Closed-form bounds for a C₂₂H₁₆ hydrocarbon with four hexagons in the Hubbard model

The molecule is C₂₂H₁₆, with the SMILES C=Cc1cccc2c1ccc1c(-c3ccccc3)cccc12. Its 22 carbons, numbered in that order, have one π orbital each, and the 25 bonds are 1–2–…–18, 19–20–21–22, 3–8, 7–22, 11–22, 12–19 and 13–18. The Hamiltonian is H = −t Σ hᵢⱼ + U Σ nᵢ↑nᵢ↓, where hᵢⱼ = Σσ (c†ᵢσ cⱼσ + h.c.) hops along a bond. Here t = 1 and U = 4, so energies are in units of t.

We bracket E₀, the lowest energy of this finite lattice model with 22 π electrons, from the bond graph and its spectrum. Working figures are rounded, while bounds come from interval arithmetic.

Bounds are rounded outwards (lower ones down, upper ones up), and working figures to the nearest. Gaps and percentages come from the printed bounds, and a percentage after “at least” is rounded down.

The graph is bipartite, with the 11 atoms 1, 3, 5, 7, 9, 11, 13, 15, 17, 19 and 21 on one sublattice and 11 on the other, so by Lieb's theorem the ground state has spin 0. Its adjacency matrix A has no zero eigenvalues, and the eigenvalues are ±x, where y = x² solves y¹¹ − 25y¹⁰ + 265y⁹ − … − 100 = 0. So x = 2.5032, 2.2219, 1.9443, 1.5441, 1.5130, 1.3096, 1 (three times), 0.6335 and 0.4772. Dropping the repulsion gives E₀ ≥ −2Σx ≥ −30.294.

Langer and Mattis's bound splits H − 22 by spin, into two copies of Tσ + Σsᵢ(nᵢσ − ½), where Tσ is one spin's hopping and sᵢ = 2nᵢ,−σ − 1 = ±1 is conserved. With s the diagonal matrix of those signs, each is at least −½tr√(A² + 1 − (As + sA)). Changing sign on one sublattice reverses only the last term, so by concavity it can be dropped:
E₀ ≥ 22 − tr√(A² + 1) ≈ 22 − 2(2.6956 + 2.4366 + 2.1864 + 1.8396 + 1.8136 + 1.6477 + 3×1.4142 + 1.1838 + 1.1080) = −16.3078, and the certified bound is E₀ ≥ −16.308.

Counting closed walks avoids the eigenvalues. From tr A² = 50, Jensen's inequality gives E₀ ≥ 22 − 22√(25/11 + 1) ≥ −17.800. The graph has 25 bonds, 35 two-bond paths, 51 three-bond paths, seven three-armed stars and four 6-cycles, so tr A⁴ = 2×25 + 4×35 = 190 and tr A⁶ = 2×25 + 12×35 + 6×51 + 12×7 + 12×4 = 908. The Gauss rule with these moments of y = x² has nodes at the roots of 140y² − 873y + 775, 1.07205 and 5.16366, with weights 15.54414 and 6.45586. It can only overestimate √(y + 1), whose fourth derivative is negative, so E₀ ≥ −16.403, which recovers 94% of the 1.492 that Jensen lost.

For upper bounds, let the two spins fill the negative levels of −A with opposite staggered potentials ±Δ. At Δ = 1.5, with ω = √(x² + Δ²), each eigenvalue ±x contributes −x²/ω to the hopping energy and Δ/ω to the total staggered moment.

x | eigenvalues | ω | x²/ω | Δ/ω
2.5032 | 2 | 2.9182 | 2.1472 | 0.5140
2.2219 | 2 | 2.6808 | 1.8416 | 0.5595
1.9443 | 2 | 2.4557 | 1.5394 | 0.6108
1.5441 | 2 | 2.1527 | 1.1076 | 0.6968
1.5130 | 2 | 2.1305 | 1.0745 | 0.7041
1.3096 | 2 | 1.9912 | 0.8613 | 0.7533
1.0000 | 6 | 1.8028 | 0.5547 | 0.8320
0.6335 | 2 | 1.6283 | 0.2465 | 0.9212
0.4772 | 2 | 1.5741 | 0.1447 | 0.9529

The hopping energy is −21.2538, and the moment per atom is m = 0.74624. Each atom's double occupancy is (1 − mᵢ²)/4, and uneven moments only lower the total, so this spin-density wave's repulsion is at most 22(1 − m²) ≈ 9.7488, and E₀ ≤ −11.504. A self-consistent unrestricted determinant reaches −11.544, with |n↑ − n↓| = 0.87 (1), 0.77 (2, 4, 6, 21), 0.76 (5, 9, 10, 14, 15, 16, 17, 18, 19, 20), 0.68 (3, 7, 8, 12, 13, 22) and 0.67 (11) on the atoms in brackets.

A product of singlets puts the six-electron ground state on the hexagons {3, 4, 5, 6, 7, 8}, {11, 12, 19, 20, 21, 22} and {13, 14, 15, 16, 17, 18} (at most −3.6687 each) and the two-electron one on 1–2 and 9–10 (2 − √8 = −0.8284 each). The other five bonds average to zero, so E₀ ≤ −12.662.

With the product of singlets, −16.308 ≤ E₀ ≤ −12.662, a gap of 29% of that state's binding energy from separate atoms. A matrix-product state of bond dimension 200 reaches −14.217, so at least 42% of that gap is on the upper side. The ground state is also a trial state at any other U′, with energy E₀ + (U′ − 4)D, where D = Σ⟨nᵢ↑nᵢ↓⟩. Langer and Mattis's bound is −23.393 at U′ = 1.5 and −10.072 at U′ = 8.5, so (−10.072 + 14.217)/4.5 ≤ D ≤ (−14.217 + 23.393)/2.5. The mean double occupancy D/22 therefore lies between 0.041 and 0.167.